Bounding an observable with 2-RDM conditions: 8 electrons in 7 orbitals of dimethylformamide with the three bonds at N each 16° out of plane

Dimethylformamide (C₃H₇NO, SMILES CN(C)C=O, with its heavy atoms numbered from the left), with the three bonds at N each 16° out of plane. Bond lengths in Å: C1–N, N–C3 1.44; C1–H8 1.09. We keep 8 electrons in 7 atom-centred combinations of RHF/6-31G orbitals, and freeze the other 32. They are 1 = sp(C1→N), 2 = sp(N→C1), 3 = sp(N→C3), 4 = sp(C3→N), 5 = sp(C1→H8), 6 = s(H8), 7 = sp(N).

H = Σ h_pq E_pq + ½ Σ (pq|rs)(E_pq E_rs − δ_qr E_ps), where E_pq = a_p†a_q + b_p†b_q, and a and b annihilate up and down electrons. Our bounds are for this finite model, defined by these rounded integrals, with h_pq = h_qp, (pq|rs) = (qp|rs) = (rs|pq) and all others zero. Repulsion integrals under 8 were replaced by their mean field. All energies are in millihartree.
h11 = −3345, h22 = −4245, h33 = −4135, h44 = −2771, h55 = −3108, h66 = −2404, h77 = −3736, h12 = −482, h13 = −98, h14 = −66, h15 = −198, h16 = −80, h17 = −53, h23 = −153, h24 = −128, h25 = 2, h26 = −35, h27 = −141, h34 = −475, h35 = −7, h37 = −99, h45 = −5, h46 = −10, h47 = −62, h56 = −403, h57 = −62, h67 = 16
(11|11) = 763, (11|22) = 514, (11|33) = 392, (11|44) = 269, (11|55) = 644, (11|66) = 373, (11|77) = 365, (22|22) = 944, (22|33) = 753, (22|44) = 389, (22|55) = 385, (22|66) = 265, (22|77) = 639, (33|33) = 939, (33|44) = 510, (33|55) = 310, (33|66) = 232, (33|77) = 639, (44|44) = 760, (44|55) = 233, (44|66) = 192, (44|77) = 364, (55|55) = 792, (55|66) = 490, (55|77) = 299, (66|66) = 821, (66|77) = 233, (77|77) = 659
(12|12) = 15, (15|15) = 67, (23|23) = 73, (27|27) = 58, (34|34) = 14, (37|37) = 59, (56|56) = 14
(11|12) = 21, (11|13) = −17, (11|15) = 28, (11|16) = 18, (11|17) = −20, (11|23) = 20, (11|24) = 15, (11|27) = 19, (11|37) = −11, (11|56) = −21, (22|12) = 8, (22|13) = 9, (22|15) = 28, (22|16) = 14, (22|23) = 24, (22|24) = 26, (22|25) = −22, (22|27) = 38, (22|34) = −15, (22|47) = 10, (22|56) = −8, (33|12) = −15, (33|13) = 26, (33|15) = 21, (33|16) = 10, (33|17) = 10, (33|23) = 27, (33|24) = 10, (33|25) = −19, (33|34) = 8, (33|37) = 38, (44|13) = 16, (44|15) = 12, (44|23) = 21, (44|24) = −16, (44|27) = −12, (44|34) = 20, (44|37) = 19, (44|47) = −21, (55|13) = −16, (55|15) = 28, (55|17) = −11, (55|23) = 16, (55|24) = 11, (55|25) = 13, (55|27) = 19, (55|57) = −14, (66|15) = 22, (66|16) = −20, (66|23) = 10, (66|25) = 9, (66|27) = 17, (66|56) = 26, (77|13) = 15, (77|15) = 22, (77|16) = 9, (77|17) = 15, (77|23) = −16, (77|24) = 15, (77|25) = −13, (77|27) = 36, (77|37) = 35, (77|47) = 15
(15|27) = 12

We want two-sided bounds on A = s6, the probability that s(H8) is singly occupied, in the lowest singlet. Which conditions matter for it? The variational 2-RDM (two-electron reduced density matrix) lower bound, or bootstrap, is a semidefinite program. Its unknowns are the one- and two-body moments (expectation values), and it minimizes ⟨H⟩ under conditions that the true state meets. The moments that it finds, the minimizer, need not be those of any state. They can be taken real, and averaged over spin rotations. We start with the sum rules ⟨N⟩ = 8, ⟨E_pq N⟩ = 8⟨E_pq⟩ and ⟨S²⟩ = 0, and with ⟨O†O⟩ ≥ 0 for every O that removes two electrons (the P condition), adds two (Q) or moves one (G). To bound A, we minimize ⟨A⟩ or ⟨−A⟩ instead, with the ceiling ⟨H⟩ ≤ −18305.70, which is just above the energy of the trial state. At each step we try further conditions, going on to larger ones, up to a limit, if none gains much. We shortlist them by their results, and from that list keep the cheapest that narrows the range at least half as much as the best. Tables also give the gain in the energy bound.

For orbital 1, say, α1 = a1†a1, β1 = b1†b1, α1′ = 1 − α1, n1 = E11, m1 = 2 − n1, q1 = n1 − 1, S1 is its spin, and s1 projects on single occupation. A configuration lists the number of electrons in each orbital. We compare with a trial state, here the lowest singlet eigenvector, at −18305.703. Its main configurations, with their weights rounded down, are 1111112 18.5%, 1120112 10.0%, 0211112 9.5%, 1111202 8.4%, 0211202 4.9%, 1111022 4.7%. Numbers are computed in floating point unless they are called proved. Proved bounds are rounded outwards. Unproved energies and gains can be off by 1 in their last digit, as we round them so that they add up. Working uses the printed numbers, an expectation value given without working uses the unrounded moments, and a 0 may be a small number rounded.

The trial state has ⟨A⟩ = 0.5840. Adding λA to H, made Hermitian, would change its energy by λ⟨A⟩ − ½χλ² to second order, with χ = 0.295 per hartree. So actual states with a small extra energy g can shift ⟨A⟩ by about √(2χg). P, Q and G bound the energy by −18309.254, which is g = 3.554 below the ceiling, and that suggests a range of ±0.0458. Diagonalizing H + λA for all λ shows that actual singlet states within that g shift it by −0.0462 and +0.0454 at most.

Step 1. The range is 0.5416 to 0.6316, a width of 0.0900. We always look at the end that is further from the trial state's value. Here that is the upper end, the minimizer of ⟨−A⟩. We show a few of the moments, rounded, in units of 10⁻⁴. We mostly pick ones that differ a lot from the trial state's, or that A or a test below depends on.
moment | meaning | trial state | minimizer
q5 | excess electrons in sp(C1→H8) | 1287 | 1098
q6 | excess electrons in s(H8) | −1172 | −969
s6 | s(H8) singly occupied | 5840 | 6316
S1·S5 | spin correlation of sp(C1→N) and sp(C1→H8) | 103 | 211
S2·S6 | spin correlation of sp(N→C1) and s(H8) | 103 | 211
S5·S6 | spin correlation of sp(C1→H8) and s(H8) | −4317 | −4667
E57 | an electron from sp(N) to sp(C1→H8) | 995 | 1054
Against the trial state, the minimizer changes the terms of H that move no electrons by −16.22. Among the others, it saves most on moving an electron from sp(N) to sp(C1→H8) (−0.99), then a pair from sp(C1→H8) to s(H8) (−0.59), then a pair from sp(N) to sp(N→C3) (−0.41).

In the first two steps we search separately for broken equations ⟨[H, E_pq]⟩ = 0, and may reserve a numbered test for one of them, even if other kinds of test promise more. To find the other numbered tests, we scan thousands of simple inequalities at the minimizer, and pick a few that it breaks, favouring short ones with a large estimated gain. For contrast, we sometimes add one that it meets.

(1) An eigenstate's energy doesn't change to first order when s(H8) is rotated into sp(C1→H8), so ⟨[H, E56]⟩ = 0. We write out the commutator's largest terms, with the moments as plain numbers, and add the others last.
⟨[H, E56]⟩ = ⟨212 E65 − 303 E65n6 − 274 E65m5 + 419 q5 − 419 q6 + 271 E65q1 + 67 E15E61 + …⟩ = 212(0.9476) − 303(0.4103) − 274(0.4045) + 419(0.1098) − 419(−0.0969) + 271(−0.1406) + 67(−0.3991) + (−7.81) ≈ −20.31, which is impossible.

Erdahl's T1 condition is ⟨O†O + OO†⟩ ≥ 0 for any sum O of products of three annihilators. The three-body terms cancel.
(2) This tests the amplitude for moving an electron from sp(N) to sp(C1→H8) with the T1 operators u = b1a5a6, v = b1a6a7 and w = a1a5b6, writing (u,v) for ⟨u†v + vu†⟩.
(u,u) = ⟨β1α5α6 + β1′α5′α6′⟩ = ⟨¼ + ¼ q1q5 + ¼ q1q6 + ¼ q5q6 − ⅓ S1·S5 − ⅓ S1·S6 + ⅓ S5·S6⟩ = 2500 + ¼(−373) + ¼(313) + ¼(−3647) − ⅓(211) − ⅓(−212) + ⅓(−4667) ≈ 17.9
(v,v) = ⟨β1α6α7 + β1′α6′α7′⟩ = ⟨¼ + ¼ q1 + ¼ q6 + ¼ q1q6 − ¼ q1m7 − ¼ q6m7 − ⅓ S1·S6 − ⅓ S1·S7 + ⅓ S6·S7⟩ = 2500 + ¼(−1522) + ¼(−969) + ¼(313) − ¼(−43) − ¼(32) − ⅓(−212) − ⅓(−4) + ⅓(−70) ≈ 2007
(w,w) = ⟨α1α5β6 + α1′α5′β6′⟩ = ⟨¼ + ¼ q1q5 + ¼ q1q6 + ¼ q5q6 + ⅓ S1·S5 − ⅓ S1·S6 − ⅓ S5·S6⟩ = 2500 + ¼(−373) + ¼(313) + ¼(−3647) + ⅓(211) − ⅓(−212) − ⅓(−4667) ≈ 3270
(u,v) = ⟨a5†a7 − a5†a7β1 − a5†a7α6⟩ = ⟨−⅓ E57q1 − ⅙ E57q6 − ⅙ E17E51 + ⅙ E67E56⟩ = −⅓(−295) − ⅙(305) − ⅙(−351) + ⅙(−1806) = −195
(u,w) = ⟨−a1†b6†b1a6⟩ = ⟨⅔ S1·S6⟩ = ⅔(−212) ≈ −141
(v,w) = 0
For O = 20u + 2v + w, (O,O) = 400(17.9) + 4(2007) + 3270 + 80(−195) + 40(−141) + 4(0) = −2782, which is impossible. The trial state gives 1832.

(3) The spin of sp(N→C1) can couple to sp(C1→N) only while that holds one electron, and S1·S2 is −¾ in a singlet and ¼ in a triplet. So S1·S2 ≥ −¾ s1.
⟨¾ s1 + S1·S2⟩ = ¾(5720) + (−4281) = 9, so it holds. The trial state gives 16.9.

T2 is like T1, but for products of a creator followed by two annihilators.
(4) This tests the amplitude for moving an electron from sp(N) to sp(C1→H8) with the T2 operators u = a2†a5a6, v = a2†a6a7 and w = b2†a5b6.
(u,u) = ⟨α2′α5α6 + α2α5′α6′⟩ = ⟨¼ − ¼ q2q5 − ¼ q2q6 + ¼ q5q6 − ⅓ S2·S5 − ⅓ S2·S6 + ⅓ S5·S6⟩ = 2500 − ¼(375) − ¼(−318) + ¼(−3647) − ⅓(−212) − ⅓(211) + ⅓(−4667) ≈ 18.7
(v,v) = ⟨α2′α6α7 + α2α6′α7′⟩ = ⟨¼ − ¼ q2 + ¼ q6 − ¼ q2q6 + ¼ q2m7 − ¼ q6m7 − ⅓ S2·S6 − ⅓ S2·S7 + ⅓ S6·S7⟩ = 2500 − ¼(1544) + ¼(−969) − ¼(−318) + ¼(72) − ¼(32) − ⅓(211) − ⅓(−5) + ⅓(−70) ≈ 1869
(w,w) = ⟨β2′α5β6 + β2α5′β6′⟩ = ⟨¼ − ¼ q2q5 − ¼ q2q6 + ¼ q5q6 + ⅓ S2·S5 − ⅓ S2·S6 − ⅓ S5·S6⟩ = 2500 − ¼(375) − ¼(−318) + ¼(−3647) + ⅓(−212) − ⅓(211) − ⅓(−4667) ≈ 2989
(u,v) = ⟨a5†a7α2 − a5†a7α6⟩ = ⟨⅙ E57q2 − ⅙ E57q6 − ⅙ E27E52 + ⅙ E67E56⟩ = ⅙(296) − ⅙(305) − ⅙(−702) + ⅙(−1806) = −185.5
(u,w) = ⟨a2†b6†b2a6⟩ = ⟨−⅔ S2·S6⟩ = −⅔(211) ≈ −141
(v,w) = 0
For O = 20u + 2v + w, (O,O) = 400(18.7) + 4(1869) + 2989 + 80(−185.5) + 40(−141) + 4(0) = −2535, which is impossible. The trial state gives 2561.

T2′ extends T2 by letting each of its two squares add its own single annihilators, on any of the same orbitals, to O. Braces limit O to some orbitals. Three sets in braces give the orbitals for each of O's three factors. Doublet or quartet limits O to that spin. The Brillouin conditions are ⟨[H, E_pq]⟩ = 0, which holds in any eigenstate.
A condition's cost is its number of Lagrange multipliers: one for an equation or inequality, and r(r + 1)/2 for each spin block with r rows, which makes 3724 for P, Q and G.
To search for good orbitals for a type of condition, we estimate the gains of many choices for the end that we look at, solve with up to three of the most promising, and list the best for that end. Other candidates may just take the orbitals of a numbered test. In all we solve with 17 conditions, and list 10.
condition | cost | energy gain | least ⟨A⟩ | greatest ⟨A⟩ | width
(1) alone | 1 | 0.000 | 0.5430 | 0.6303 | 0.0873
(4) with any coefficients | 6 | 0.165 | 0.5419 | 0.6301 | 0.0882
(2) with any coefficients | 6 | 0.289 | 0.5423 | 0.6291 | 0.0868
T2 on {2}†{6}{5,7} | 13 | 0.169 | 0.5419 | 0.6301 | 0.0882
T1 on {1}{6}{5,7} | 13 | 0.305 | 0.5424 | 0.6290 | 0.0866
Brillouin conditions | 21 | 0.000 | 0.5431 | 0.6301 | 0.0870
T2′ on {2,5,6}†{2}{1,2} | 159 | 0.121 | 0.5416 | 0.6300 | 0.0884
doublet T1 on {2,5}{1,2,6}{1,5,6} | 171 | 0.786 | 0.5442 | 0.6247 | 0.0805
quartet T1 on {1,2,4,5,6,7} | 210 | 0.335 | 0.5434 | 0.6296 | 0.0862
T1 on {1,2,5,6} | 220 | 0.828 | 0.5444 | 0.6243 | 0.0799
The Brillouin conditions close 0% of the energy gap, and 3% of the range. We keep doublet T1 on {2,5}{1,2,6}{1,5,6}.

Step 2. We look at the upper end, the minimizer of ⟨−A⟩.
moment | meaning | trial state | minimizer
s6 | s(H8) singly occupied | 5840 | 6247
S2·S3 | spin correlation of sp(N→C1) and sp(N→C3) | 101 | 158
S3·S4 | spin correlation of sp(N→C3) and sp(C3→N) | −4232 | −4253
S5·S6 | spin correlation of sp(C1→H8) and s(H8) | −4317 | −4610
E57 | an electron from sp(N) to sp(C1→H8) | 995 | 1060

(5) This tests the amplitude for moving an electron from sp(N) to sp(N→C3) with the T2 operators u = b3†a3a4, v = b2†a2a4 and w = b3†a4a7.
(u,u) = ⟨α3β3′α4 + α3′β3α4′⟩ = ⟨½ s3 + ⅔ S3·S4⟩ = 6
(v,v) = ⟨α2β2′α4 + α2′β2α4′⟩ = ⟨½ s2 + ⅔ S2·S4⟩ = 2739
(w,w) = ⟨β3′α4α7 + β3α4′α7′⟩ = ⟨¼ − ¼ q3 + ¼ q4 − ¼ q3q4 + ¼ q3m7 − ¼ q4m7 + ⅓ S3·S4 + ⅓ S3·S7 + ⅓ S4·S7⟩ = 1343
(u,v) = ⟨−a2†b3†b2a3⟩ = ⟨⅔ S2·S3⟩ = 106
(u,w) = ⟨a3†a7β3 − a3†a7α4⟩ = ⟨−⅙ E37 + ½ E37n3 − ⅙ E37q4 + ⅙ E47E34⟩ = 69
(v,w) = ⟨a2†b3†b2a7⟩ = ⟨⅙ E37 + ⅙ E37q2 + ⅓ E27E32⟩ = −3
For O = 20u − v − w, (O,O) = 400(6) + 2739 + 1343 − 40(106) − 40(69) + 2(−3) = −524, which is impossible. The trial state gives 1626.

We can ask that a few orbitals have a positive reduced density matrix, with only the electron numbers and spins that the other orbitals can complete. Its higher moments are new unknowns, shared with any other condition on those orbitals.
We solve with 37 conditions, and list 10. From a long list like this one we also drop some at random, but never the best of all for that end.
condition | cost | energy gain | least ⟨A⟩ | greatest ⟨A⟩ | width
Brillouin conditions | 21 | 0.007 | 0.5455 | 0.6232 | 0.0777
T2 on {2,3}†{4}{2,3,7} | 99 | 0.038 | 0.5445 | 0.6244 | 0.0799
T2′ on {1,2,7}†{4}{3,7} | 274 | 0.051 | 0.5447 | 0.6244 | 0.0797
density matrix of {2,3,4,7} | 902 | 0.686 | 0.5494 | 0.6192 | 0.0698
quartet T2 on {1,2,3,4,7} | 1275 | 0.764 | 0.5505 | 0.6190 | 0.0685
T2 on {1,3,4,7}†{3,4}{1,2,3,7} | 2236 | 0.482 | 0.5479 | 0.6211 | 0.0732
T1 on {1,2,3,4,5,7} | 2695 | 0.942 | 0.5519 | 0.6174 | 0.0655
T2′ on {1,2,3,4} | 2928 | 0.570 | 0.5489 | 0.6206 | 0.0717
T2′ on {1,2,3,4,5,7}†{1,2,3}{1,3,4} | 5322 | 0.832 | 0.5510 | 0.6184 | 0.0674
quartet T2 on {1,2,3,4,5,6,7}†{1,3,4,5,6}{2,3,4,5,6} | 5565 | 1.586 | 0.5581 | 0.6109 | 0.0528
We keep T1 on {1,2,3,4,5,7}.

Step 3. We look at the upper end, the minimizer of ⟨−A⟩. The unit is now 10⁻⁵.
moment | meaning | trial state | minimizer
s6 | s(H8) singly occupied | 58404 | 61737
S1·S6 | spin correlation of sp(C1→N) and s(H8) | −1083 | −1627
S5·S6 | spin correlation of sp(C1→H8) and s(H8) | −43166 | −45574
E57 | an electron from sp(N) to sp(C1→H8) | 9952 | 10525
E65² | a pair from sp(C1→H8) to s(H8) | 39186 | 36204

(6) This tests the amplitude for moving an electron from sp(N) to sp(C1→H8) with the T1 operators u = a1a5a6 and v = a1a6a7.
(u,u) = ⟨α1α5α6 + α1′α5′α6′⟩ = ⟨¼ + ¼ q1q5 + ¼ q1q6 + ¼ q5q6 + ⅓ S1·S5 + ⅓ S1·S6 + ⅓ S5·S6⟩ = 176
(v,v) = ⟨α1α6α7 + α1′α6′α7′⟩ = ⟨¼ + ¼ q1 + ¼ q6 + ¼ q1q6 − ¼ q1m7 − ¼ q6m7 + ⅓ S1·S6 + ⅓ S1·S7 + ⅓ S6·S7⟩ = 18691
(u,v) = ⟨a5†a7 − a5†a7α1 − a5†a7α6⟩ = ⟨⅙ E57 − ⅙ E57q1 − ⅙ E57q6 + ⅙ E17E51 + ⅙ E67E56⟩ = −1903
For O = 10u + v, (O,O) = 100(176) + 18691 + 20(−1903) = −1769, which is impossible. The trial state gives 390.

We solve with 21 conditions, and list 10.
condition | cost | energy gain | least ⟨A⟩ | greatest ⟨A⟩ | width
(6) with any coefficients | 3 | 0.063 | 0.5525 | 0.6168 | 0.0643
Brillouin conditions | 21 | 0.012 | 0.5531 | 0.6164 | 0.0633
density matrix of {2,3,4} | 105 | 0.064 | 0.5524 | 0.6167 | 0.0643
T1 on {1,5,6,7} | 220 | 0.149 | 0.5532 | 0.6160 | 0.0628
T1 on {2,6}{1,5,6}{1,5,7} | 370 | 0.357 | 0.5550 | 0.6139 | 0.0589
T1 on {4,6}{1,2,4,6}{1,2,5,6,7} | 1008 | 0.323 | 0.5548 | 0.6143 | 0.0595
doublet T2 on {1,2,5,6}†{5,6}{1,5,6,7} | 1176 | 0.149 | 0.5530 | 0.6158 | 0.0628
T2 on {1,2,5,6}†{5,6}{1,6,7} | 1200 | 0.217 | 0.5536 | 0.6151 | 0.0615
T1 on {1,2,3,5,6,7} | 2695 | 0.681 | 0.5582 | 0.6103 | 0.0521
T2 on {1,2,5,6,7}†{1,5,6}{2,5,6} | 2950 | 0.358 | 0.5549 | 0.6138 | 0.0589
We keep T1 on {1,2,3,5,6,7}.

Step 4. We look at the upper end, the minimizer of ⟨−A⟩. The unit is now 10⁻⁴.
moment | meaning | trial state | minimizer
s6 | s(H8) singly occupied | 5840 | 6103
S3·S6 | spin correlation of sp(N→C3) and s(H8) | 2 | −47
S4·S6 | spin correlation of sp(C3→N) and s(H8) | −2 | 48
E57 | an electron from sp(N) to sp(C1→H8) | 995 | 1027
E37² | a pair from sp(N) to sp(N→C3) | −86 | −146

We solve with 25 conditions, and list 10.
condition | cost | energy gain | least ⟨A⟩ | greatest ⟨A⟩ | width
Brillouin conditions | 21 | 0.003 | 0.5591 | 0.6095 | 0.0504
density matrix of {1,3,4} | 105 | 0.034 | 0.5586 | 0.6099 | 0.0513
T2 on {1,2,3,4}†{3,4}{1,3,4} | 606 | 0.019 | 0.5585 | 0.6101 | 0.0516
T2′ on {1,3,4} | 606 | 0.000 | 0.5582 | 0.6103 | 0.0521
density matrix of {1,2,3,4} | 902 | 0.265 | 0.5615 | 0.6071 | 0.0456
quartet T2 on {1,2,3,4,7} | 1275 | 0.163 | 0.5603 | 0.6084 | 0.0481
T1 on {1,2,3,4,5,6} | 2695 | 0.106 | 0.5595 | 0.6091 | 0.0496
all of T1 | 6958 | 0.298 | 0.5620 | 0.6067 | 0.0447
T2′ on {1,2,3,4,5,7}†{1,3}{1,2,3,4,6,7} | 10530 | 0.608 | 0.5667 | 0.6023 | 0.0356
T2 on {1,2,3,4,5}†{2,3,4}{1,2,3,4,5,7} | 11010 | 0.339 | 0.5625 | 0.6062 | 0.0437
We keep T2′ on {1,2,3,4,5,7}†{1,3}{1,2,3,4,6,7}.

Step 5. We look at the upper end, the minimizer of ⟨−A⟩.
moment | meaning | trial state | minimizer
s5 | sp(C1→H8) singly occupied | 5803 | 5979
s6 | s(H8) singly occupied | 5840 | 6023
S5·S6 | spin correlation of sp(C1→H8) and s(H8) | −4317 | −4450
E57 | an electron from sp(N) to sp(C1→H8) | 995 | 1017
E65² | a pair from sp(C1→H8) to s(H8) | 3919 | 3755

A triangle inequality says that the probabilities of an occupation pattern on three spin orbitals and of its opposite have a nonnegative sum.
We solve with 17 conditions, and list 10.
condition | cost | energy gain | least ⟨A⟩ | greatest ⟨A⟩ | width
Brillouin conditions | 21 | 0.002 | 0.5673 | 0.6018 | 0.0345
all triangle inequalities | 728 | 0.000 | 0.5667 | 0.6023 | 0.0356
density matrix of {1,2,5,6} | 902 | 0.064 | 0.5678 | 0.6012 | 0.0334
T1 on {1,3,6}{1,2,4,6}{2,4,5,6} | 1621 | 0.013 | 0.5669 | 0.6021 | 0.0352
quartet T2 on {1,2,4,6,7}†{1,4,5,6,7}{2,4,5,6,7} | 2850 | 0.057 | 0.5677 | 0.6014 | 0.0337
T2′ on {1,2,5,6} | 2928 | 0.019 | 0.5670 | 0.6020 | 0.0350
T2 on {1,2,5,6,7}†{1,5,6}{2,5,6} | 2950 | 0.027 | 0.5671 | 0.6019 | 0.0348
all of T1 | 6958 | 0.117 | 0.5687 | 0.6003 | 0.0316
T2′ on {1,2,5,6,7} | 10455 | 0.082 | 0.5681 | 0.6009 | 0.0328
T2 on {1,2,3,5,6,7}†{1,2,5,6,7}{1,2,5,6,7} | 13155 | 0.079 | 0.5680 | 0.6010 | 0.0330
We keep the density matrix of {1,2,5,6}.

For comparison, we add whole conditions to P, Q and G in place of ours.
condition | cost | energy gap | width | width with the Brillouin conditions too
all of T1 | 6958 | 0.844 | 0.0447 | 0.0433
all of T2′ | 74781 | 0.049 | 0.0111 | 0.0108

For the conditions that we kept, the Lagrange multipliers write A and −A as constants plus terms with nonnegative expectation values (sum-of-squares certificates, too long to print). Rounding them and the trial state, checking in exact arithmetic and rounding the result outwards proves 0.5677 ≤ ⟨A⟩ ≤ 0.6013.